Two-photon Rabi model: bounds on ⟨a†a⟩

A doublet (σz = ±1, σ₊ = σ₋† = |↑⟩⟨↓|) couples to an untruncated oscillator a. In units of a's quantum,
H = a†a + 2.5σz + 0.3(a² + a†²)(σ₊ + σ₋).
Enclose ⟨a†a⟩ in the lowest of the states that H connects to |0,↓⟩ (no quanta).

Bounds are rounded outwards (lower ones down, upper ones up), and pivots are rounded down. Widths come from the printed numbers.

a²σ₊ annihilates |0,↓⟩, and a†²σ₊ and a†²σ₋ alternately generate |0,↓⟩, |2,↑⟩, |4,↓⟩, |6,↑⟩, |8,↓⟩, …. In this chain d(n) = ⟨n|H|n⟩ and β(n) = ⟨n−1|H|n⟩², counting sites from 0.
|4j,↓⟩: d(2j) = 4j − 2.5, β(2j) = 0.09(4j)(4j−1).
|4j+2,↑⟩: d(2j+1) = (4j+2) + 2.5 = 4j + 4.5, β(2j+1) = 0.09(4j+2)(4j+1).
Thus d = −2.5, 4.5, 1.5, 8.5, 5.5, 12.5, 9.5, 16.5, … and β = 0, 0.18, 1.08, 2.7, 5.04, 8.1, 11.88, 16.38, ….

The lowest state is a trial state for H + εa†a, whose lowest level therefore obeys E(ε) ≤ E(0) + ε⟨a†a⟩. So E(0) is needed from above, and E(±ε) from below. The state ψ = (500, −31, 9, −1) has Σψ² = 251043 and Σdψ² = −625000 + 4324.5 + 121.5 + 8.5 = −620545.5, and the links subtract 2(15500√0.18 + 279√1.08 + 9√2.7) ≥ 13761, so ⟨H⟩ ≤ (−620545.5 − 13761)/251043 ≤ −2.5266. Its own value of a†a, (1922 + 324 + 6)/251043 ≈ 0.00897, is no bound.

For ε = 0.05, d(2j) = 4.2j − 2.5 and d(2j+1) = 4.2j + 4.6. For any weight q > 0, a link can lower the energy by at most qψ(n)² + (β/q)ψ(n−1)², by a completed square. So H ≥ diag R, with R(n) = d(n) − q(n) − β(n+1)/q(n+1) and q(0) = 0. The weights q(2j) = 0.75(4j) and q(2j+1) = 0.75(4j+2) give
R(2j) = 4.2j − 2.5 − 0.75(4j) − 0.12(4j+1) = 0.72j − 2.62,
R(2j+1) = 4.2j + 4.6 − 0.75(4j+2) − 0.12(4j+3) = 0.72j + 2.74.
Beyond site 3, R(n) ≥ R(4) = −1.18 ≥ x = −2.5264, so there the pivots of H − x, eliminated inwards by p(n) = d(n) − x − β(n+1)/p(n+1), are at least q(n). From q(4) = 6, rounding down:
p(3): 11.3264 − 5.04/6 → 10.4864
p(2): 4.2264 − 2.7/10.4864 → 3.9689
p(1): 7.1264 − 1.08/3.9689 → 6.8542
p(0): 0.0264 − 0.18/6.8542 → 0.0001
All are positive, so E(0.05) ≥ −2.5264.

For ε = −0.05, d(2j) = 3.8j − 2.5 and d(2j+1) = 3.8j + 4.4. The same q gives R(2j) = 0.32j − 2.62 and R(2j+1) = 0.32j + 2.54. Beyond site 3, R(n) ≥ R(4) = −1.98 ≥ x = −2.5273, and from q(4) = 6:
p(3): 10.7273 − 5.04/6 → 9.8873
p(2): 3.8273 − 2.7/9.8873 → 3.5542
p(1): 6.9273 − 1.08/3.5542 → 6.6234
p(0): 0.0273 − 0.18/6.6234 → 0.0001
So E(−0.05) ≥ −2.5273.

Hence ⟨a†a⟩ ≥ (−2.5264 + 2.5266)/0.05 = 0.004 and ⟨a†a⟩ ≤ (−2.5266 + 2.5273)/0.05 = 0.014. With more digits in the energies, and ⟨a†a⟩ ≈ 0.00914 as the scale:
last site kept | ε | lower | upper | width/⟨a†a⟩
1 | ±0.1 | −0.006 | 0.023 | 3.2
1 | ±0.01 | −0.13 | 0.15 | 31
1 | ±0.001 | −1.38 | 1.39 | 303
3 | ±0.1 | 0.0086 | 0.0097 | 0.12
3 | ±0.01 | 0.0084 | 0.0098 | 0.15
3 | ±0.001 | 0.003 | 0.016 | 1.4
7 | ±0.1 | 0.00872 | 0.00964 | 0.10
7 | ±0.01 | 0.009099 | 0.009191 | 0.010
7 | ±0.001 | 0.0091395 | 0.0091492 | 0.0011

The curvature −E″(0) ≈ 0.0091 adds about 0.0091|ε| to the width at small ε, while errors in the energies are divided by |ε|. From the row with last site 7 and ε = ±0.001, 0.0091395 ≤ ⟨a†a⟩ ≤ 0.0091492.